Casimir bounds for a Heisenberg magnet in a field on a star with four arms

Site i has spin sᵢ and spin vector Sᵢ (ħ = 1). Enclose the lowest eigenvalue E₀ of
  (a) H = S₁·S₂ + S₁·S₃ + S₁·S₄ + S₁·S₅ − 2Σᵢ Sᵢᶻ, with all spins 1/2
  (b) H = 2S₁·S₂ + 2S₁·S₃ + S₁·S₄ + 2S₁·S₅ − (3/2)Σᵢ Sᵢᶻ, with all spins 1/2
  (c) H = S₁·S₂ + S₁·S₃ + S₁·S₄ + S₁·S₅ − (3/2)Σᵢ Sᵢᶻ, with all spins 1/2

(a) Giving each term its own lowest eigenvalue, E₀ ≥ −8. Larger blocks can do better, and the addition of angular momenta solves some of them.

If the spins of two groups of sites add up to p ≥ q, the scalar product of their spin vectors is at least −q(p + 1). Two groups of sites whose spins add up to p and q have, at total spin S, a scalar product of at least [S(S+1) − p(p+1) − q(q+1)]/2. When a block's field μ equals one of its allowed values of S, S(S+1)/2 − μS is least there. Allowing single bonds to take shares of the field, write H as the sum of the left sides in
  −S₂ᶻ ≥ −1/2
  2(−S₃ᶻ) ≥ −1
  −S₄ᶻ ≥ −1/2
  2(−S₅ᶻ) ≥ −1
  S₁·S₂ − (S₁ + S₂)ᶻ ≥ (2 − 2·(3/4))/2 − 1 = −3/4
  S₁·S₃ ≥ −(1/2)·(3/2) = −3/4
  S₁·S₄ − (S₁ + S₄)ᶻ ≥ −3/4
  S₁·S₅ ≥ −3/4
The shared terms add up: −1 − 1 = −2 for S₂ᶻ, S₄ᶻ, S₁ᶻ. So E₀ ≥ −6.

Allowing stars (a site with some of its neighbours), write H as the sum of the left sides in
  (1/5)S₁·(S₂ + S₃ + S₄ + S₅) ≥ −(1/5)·(1/2)·3 = −3/10
  (4/5)[S₁·(S₂ + S₃ + S₄ + S₅) − (5/2)(S₁ + S₂ + S₃ + S₄ + S₅)ᶻ] ≥ (4/5)[(35/4 − 3/4 − 6)/2 − 25/4] = −21/5
Here 1/5 + 4/5 = 1 for S₁·S₂, S₁·S₃, S₁·S₄, S₁·S₅; −(4/5)·(5/2) = −2 for S₁ᶻ, S₂ᶻ, S₃ᶻ, S₄ᶻ, S₅ᶻ. So E₀ ≥ −9/2 = −4.5.

For an upper bound, take the state with
  S₂ + S₃ + S₄ + S₅ (spin 2) and S₁ coupled to spin 3/2 up, with scalar product −3/2 and ⟨S₁ᶻ⟩ = −3/10, ⟨S₂ᶻ⟩ = ⟨S₃ᶻ⟩ = ⟨S₄ᶻ⟩ = ⟨S₅ᶻ⟩ = 9/20
In a group of sites at its largest spin p, Sᵢ acts as sᵢ/p times the group's spin, and an inner bond gives sᵢsⱼ. The moments follow from a rule: if spins p and q are coupled to total spin S with Sᶻ = S, the first has the mean z component [S(S+1) + p(p+1) − q(q+1)]/(2S + 2). This gives ⟨H⟩ = −3/8 − 3/8 − 3/8 − 3/8 − 2·(3/2) = −9/2 = −4.5. The bounds meet, so E₀ = −9/2 = −4.5.

(b) Term by term, E₀ ≥ −9.

Allowing single bonds to take shares of the field, write H as the sum of the left sides in
  (3/2)(−S₃ᶻ) ≥ −3/4
  (3/2)(−S₄ᶻ) ≥ −3/4
  (3/2)(−S₅ᶻ) ≥ −3/4
  (1/2)S₁·S₂ ≥ −(1/2)·(1/2)·(3/2) = −3/8
  (3/2)[S₁·S₂ − (S₁ + S₂)ᶻ] ≥ (3/2)[(2 − 2·(3/4))/2 − 1] = −9/8
  2S₁·S₃ ≥ −2·(1/2)·(3/2) = −3/2
  S₁·S₄ ≥ −3/4
  2S₁·S₅ ≥ −3/2
Here 1/2 + 3/2 = 2 for S₁·S₂. So E₀ ≥ −15/2 = −7.5.

Allowing stars, write H as the sum of the left sides in
  S₁·(S₂ + S₃ + S₅) ≥ −(1/2)·(5/2) = −5/4
  (2/5)S₁·(S₂ + S₃ + S₄ + S₅) ≥ −(2/5)·(1/2)·3 = −3/5
  (3/5)[S₁·(S₂ + S₃ + S₄ + S₅) − (5/2)(S₁ + S₂ + S₃ + S₄ + S₅)ᶻ] ≥ (3/5)[(35/4 − 3/4 − 6)/2 − 25/4] = −63/20
Here 1 + 2/5 + 3/5 = 2 for S₁·S₂, S₁·S₃, S₁·S₅; 2/5 + 3/5 = 1 for S₁·S₄; −(3/5)·(5/2) = −3/2 for S₁ᶻ, S₂ᶻ, S₃ᶻ, S₄ᶻ, S₅ᶻ. So E₀ ≥ −5.

For an upper bound, take the state with
  S₂ + S₃ + S₅ (spin 3/2) and S₁ coupled to spin 1 up, with scalar product −5/4 and ⟨S₁ᶻ⟩ = −1/4, ⟨S₂ᶻ⟩ = ⟨S₃ᶻ⟩ = ⟨S₅ᶻ⟩ = 5/12
  S₄ᶻ = 1/2
A bond between separate factors of the state gives ⟨Sᵢᶻ⟩⟨Sⱼᶻ⟩. This gives ⟨H⟩ = 2·(−5/12) + 2·(−5/12) + (−1/4)·(1/2) + 2·(−5/12) − (3/2)·(3/2) = −39/8 = −4.875.

Hence −5 ≤ E₀ ≤ −4.875, a gap of 2.6% of the trial energy's depth below the spectrum's mean (at 0). Numerically (uncertified) E₀ ≈ −4.9365, so the lower bound has 51% of the slack.

(c) Term by term, E₀ ≥ −27/4.

Allowing single bonds to take shares of the field, write H as the sum of the left sides in
  (1/2)(−S₂ᶻ) ≥ −1/4
  (3/2)(−S₃ᶻ) ≥ −3/4
  −S₄ᶻ ≥ −1/2
  (3/2)(−S₅ᶻ) ≥ −3/4
  S₁·S₂ − (S₁ + S₂)ᶻ ≥ (2 − 2·(3/4))/2 − 1 = −3/4
  S₁·S₃ ≥ −3/4
  (1/2)S₁·S₄ ≥ −3/8
  (1/2)[S₁·S₄ − (S₁ + S₄)ᶻ] ≥ (1/2)[(2 − 2·(3/4))/2 − 1] = −3/8
  S₁·S₅ ≥ −3/4
Here −1/2 − 1 = −3/2 for S₂ᶻ; −1 − 1/2 = −3/2 for S₄ᶻ, S₁ᶻ; 1/2 + 1/2 = 1 for S₁·S₄. So E₀ ≥ −21/4 = −5.25.

Allowing stars, write H as the sum of the left sides in
  (2/5)S₁·(S₂ + S₃ + S₄ + S₅) ≥ −3/5
  (3/5)[S₁·(S₂ + S₃ + S₄ + S₅) − (5/2)(S₁ + S₂ + S₃ + S₄ + S₅)ᶻ] ≥ −63/20
Here 2/5 + 3/5 = 1 for S₁·S₂, S₁·S₃, S₁·S₄, S₁·S₅; −(3/5)·(5/2) = −3/2 for S₁ᶻ, S₂ᶻ, S₃ᶻ, S₄ᶻ, S₅ᶻ. So E₀ ≥ −15/4 = −3.75.

For an upper bound, take the state with
  S₂ + S₃ + S₄ + S₅ (spin 2) and S₁ coupled to spin 3/2 up, with scalar product −3/2 and ⟨S₁ᶻ⟩ = −3/10, ⟨S₂ᶻ⟩ = ⟨S₃ᶻ⟩ = ⟨S₄ᶻ⟩ = ⟨S₅ᶻ⟩ = 9/20
This gives ⟨H⟩ = −3/8 − 3/8 − 3/8 − 3/8 − (3/2)·(3/2) = −15/4 = −3.75. The bounds meet, so E₀ = −15/4 = −3.75.